Counting the levels of a Cornell potential with a softened coupling for bottom–charm mesons

In the continuum in three dimensions, H = −0.4∇² + V(r), in GeV and GeV⁻¹, for a reduced mass of 1.25, with V(r) = −0.6(1 − e^(−4r))/r + 0.16r. For E = 1.4, 1.1 and 0.8, limit the number N(ℓ) of levels below E with angular momentum ℓ, and the total Σ(2ℓ + 1)N(ℓ).

Limits and their constants are rounded outwards to the digits shown (lower ones down, upper ones up), before being turned into whole counts. The tables' limits and the percentages come from the printed numbers.

In t = ln r, N(ℓ) counts the levels of −d²/dt² − q below −λ², where λ = ℓ + ½ and q = r²(E − V)/0.4. At E = 1.4, q = 0.1r(15 + 35r − 4r² − 15e^(−4r)), which peaks at r ≈ 6.0 and vanishes at 9.16. As q ≤ 48.61 ≤ 7.5², only ℓ ≤ 6 can count (Hardy). Each nodal interval needs its own share of ∫q₊^p dt, where q₊ = max(q, 0) (Bargmann for p = 1, otherwise Glaser–Martin–Grosse–Thirring):
∫q₊ dt ≈ 57.723, times 1/2, gives N ≤ 28.87/λ
∫q₊² dt ≈ 1871.3, times 3/16, gives N ≤ 350.9/λ³
∫q₊⁴ dt ≈ 3035000, times 945/8192, gives N ≤ 350200/λ⁷
∫√q₊ dt ≈ 12.934, times 2/π, gives N ≤ 8.24, as V is monotonic (Calogero–Cohn)
Solvable wells in t, with y ∝ r^b, give both limits. Morse's c + A(2y − y²) has ⌈(√A − √(λ² − c))/|b| − ½⌉ levels. A negative count means none. Interval arithmetic proves:
(a) Aimed at ℓ = 0, y = (r/6)² allows q ≥ 48(2y − y²), so N ≥ ⌈2.964 − λ/2⌉.
(b) Aimed at ℓ = 0, y = (r/6)^(3/2) allows q ≤ 49(2y − y²), so N ≤ ⌈25/6 − 2λ/3⌉.
The table has the three integral limits that depend on λ, which are to be rounded down, and the lettered ones, which are to be rounded up. Then come the range that all the limits prove, Calogero and Cohn's included, and the true N from a validated node count.
ℓ | p=1 | p=2 | p=4 | (a) | (b) | proved | N
0 | 57.8 | 2810 | 44900000 | 2.71 | 3.84 | 3–4 | 4
1 | 19.3 | 104 | 20500 | 2.21 | 3.17 | 3–4 | 3
2 | 11.6 | 22.5 | 574 | 1.71 | 2.50 | 2–3 | 3
3 | 8.25 | 8.19 | 54.5 | 1.21 | 1.84 | 2 | 2
4 | 6.42 | 3.86 | 9.38 | 0.71 | 1.17 | 1–2 | 1
5 | 5.25 | 2.11 | 2.31 | 0.21 | 0.50 | 1 | 1
6 | 4.45 | 1.28 | 0.72 | −0.29 | −0.16 | 0 | 0
The total, 62, is bracketed by 3 + 9 + 10 + 14 + 9 + 11 = 56 and 4 + 12 + 15 + 14 + 18 + 11 = 74. For ℓ ≤ 6, Bargmann alone allows 386, and all the integrals 177. Numerically, as λ rises from ½, N drops at λ ≈ 1.08, 2.76, 4.45 and 6.13. These have Σλ ≈ 14.42 and Σλ³ ≈ 340.8, which are 50% and 97% of their Lieb–Thirring limits, 28.87 and 350.9.

At E = 1.1, q = 0.05r(30 + 55r − 8r² − 30e^(−4r)), which peaks at r ≈ 4.8 and vanishes at 7.38. As q ≤ 26.33 ≤ 5.5², only ℓ ≤ 4 can count. The integrals are about 31.991, 560.45, 266100 and 9.7271, so N ≤ 15.996/λ, 105.1/λ³, 30700/λ⁷ and 6.20.
(a) Aimed at ℓ = 3, y = (r/4.8)² allows q ≥ −0.69 + 27(2y − y²), so N ≥ ⌈2.098 − √(λ² + 0.69)/2⌉.
(b) Aimed at ℓ = 0, y = (r/5)² allows q ≥ 26(2y − y²), so N ≥ ⌈2.049 − λ/2⌉.
(c) Aimed at ℓ = 0, y = (r/4.8)^(3/2) allows q ≤ 27(2y − y²), so N ≤ ⌈2.965 − 2λ/3⌉.
ℓ | p=1 | p=2 | p=4 | (a) | (b) | (c) | proved | N
0 | 31.992 | 841 | 3930000 | 1.61 | 1.79 | 2.64 | 2–3 | 3
1 | 10.7 | 31.2 | 1800 | 1.24 | 1.29 | 1.97 | 2 | 2
2 | 6.40 | 6.73 | 50.3 | 0.78 | 0.79 | 1.30 | 1–2 | 2
3 | 4.58 | 2.46 | 4.78 | 0.29 | 0.29 | 0.64 | 1 | 1
4 | 3.56 | 1.16 | 0.83 | −0.20 | −0.21 | −0.03 | 0 | 0
The total, 26, is bracketed by 2 + 6 + 5 + 7 = 20 and 3 + 6 + 10 + 7 = 26.

At E = 0.8, q = r(1.5 + 2r − 0.4r² − 1.5e^(−4r)), which peaks at r ≈ 3.7 and vanishes at 5.66. As q ≤ 12.68 ≤ 4.5², only ℓ ≤ 3 can count. The integrals are about 15.9744, 134.61, 14762 and 6.9607, so N ≤ 7.988/λ, 25.24/λ³, 1703/λ⁷ and 4.44.
(a) Aimed at ℓ = 2, y = (r/3.5)^(3/2) allows q ≥ −5.55 + 18(2y − y²), so N ≥ ⌈2.328 − 2√(λ² + 5.55)/3⌉.
(b) Aimed at ℓ = 0, y = (r/2.8)^(3/2) allows q ≥ −0.33 + 8.9(2y − y²), so N ≥ ⌈1.488 − 2√(λ² + 0.33)/3⌉.
(c) Aimed at ℓ = 0, y = (r/3.7)^(3/2) allows q ≤ 13(2y − y²), so N ≤ ⌈1.904 − 2λ/3⌉.
ℓ | p=1 | p=2 | p=4 | (a) | (b) | (c) | proved | N
0 | 15.98 | 202 | 218000 | 0.72 | 0.98 | 1.58 | 1–2 | 2
1 | 5.33 | 7.48 | 99.7 | 0.46 | 0.41 | 0.91 | 1 | 1
2 | 3.20 | 1.62 | 2.80 | 0.03 | −0.23 | 0.24 | 1 | 1
3 | 2.29 | 0.59 | 0.27 | −0.49 | −0.88 | −0.42 | 0 | 0
The total, 10, is bracketed by 1 + 3 + 5 = 9 and 2 + 3 + 5 = 10.